Stark shift of cyclobutanone at 3 kV/cm

Treat cyclobutanone (SMILES O=C1CCC1) as a rigid rotor with principal axes a, b and c, ignoring nuclear spin. Its calculated dipole (B3LYP/def2-SVPD) is 3.1 D along the a axis. With no angular momentum about the field, a state is a function of the field's direction n = (x, y, z) in the frame (a, b, c). In GHz, with its rounded rotational constants, a coupling of 0.5034 per D·kV/cm and L = −i n×∇ on the unit sphere,

H = 10.8 L_x² + 4.78 L_y² + 3.54 L_z² − 4.68x.

Bound its lowest eigenvalue E, and how well 3 kV/cm orients the dipole. All claims are about this model, not about experiment.

Bounds, including derived ones and any figure marked "at least", are rounded outwards (lower ones down, upper ones up). Gaps and percentages come from the printed bounds.

The field term alone gives E ≥ −4.68. To use the kinetic energy, take Barta's bound E ≥ min Hψ/ψ with ψ = exp(k·n). The linear part of this local energy is (8.32k_x − 4.68)x, when k_y = k_z = 0, and the rest is −10.8(n×k)_x² − 4.78(n×k)_y² − 3.54(n×k)_z². Cancelling the linear part, with k ≈ (0.562, 0, 0), proves E ≥ −1.513. The better choice k = (0.46, 0, 0) has

Hψ/ψ ≈ −0.8528x − 0.7491y² − 1.0114z².

Add 1.012(x² + y² + z² − 1), which is zero, and complete the squares:

1.012(x − 0.4213)² + 0.2629y² + 0.000552z² − 1.1917.

Done in exact fractions, this gives E ≥ −1.192.

From above, k = (0.52, 0, 0) has |⟨n⟩| = coth 2|k| − 1/(2|k|) = 0.323994, with |k| = 0.520000, and energy (0.323994/0.520000)(4.16·0.52² − 4.68·0.52). Hence E ≤ −0.8154.

For a convergent ladder, keep the spherical harmonics up to J, and within the rest replace the field term by its minimum, −4.68. That lowers H and leaves only shell J + 1 coupled; higher shells lie above 3.54(J + 2)(J + 3) − 4.68. At J = 0 the coupled levels solve E = −4.68²/[3(3.640 − E)], the rest of shell 1 lies at 9.660 and 10.900, and the bound is the least of all these.

J | lower | Ritz (upper) | gap/|E| | time
0 | −1.5 | 0 | 183% | 4 ms
1 | −0.824 | −0.800 | 2.9% | 5 ms
2 | −0.819314 | −0.819221 | 0.011% | 5 ms
3 | −0.81930507 | −0.81930494 | 1.6×10⁻⁵% | 7 ms
4 | −0.81930506 | −0.81930505 | 1.2×10⁻⁶% | 8 ms

So the exponentials miss E by 45% from below and 0.48% from above, and the ladder passes them at J = 1 and J = 2. Second-order perturbation theory, −(4.68²/8.32)/3 = −0.8775, is too low by at least 0.058. Harmonic libration about the field, with quanta 5.756 and 6.689, gives half their sum less 4.68, or 1.5425, too high by at least 2.3.

E is concave in the field, and its slope against the relative field is −4.68⟨cos⟩, for the angle between dipole and field. At 2.97 and 3.03 kV/cm it is at least −0.80399 and −0.83475, against at most −0.8193 midway. So (−0.80399 + 0.8193)/0.01 ≤ 4.68⟨cos⟩ ≤ (−0.8193 + 0.83475)/0.01, and for cyclobutanone ⟨cos⟩ lies in [0.3271, 0.3302]. The next eigenvalue of this H, 8.32 above E without a field, lies in [8.784427, 8.784428] by the last row's matrices, which is 9.60373 to 9.60374 above it.

Gaps and ratios use the printed bounds unless stated. Intermediate decimals and uncertified values are each rounded from full precision, but the libration estimate uses the printed ones. The comparisons with E use the table's best bounds, which are tighter than the worked exponentials'.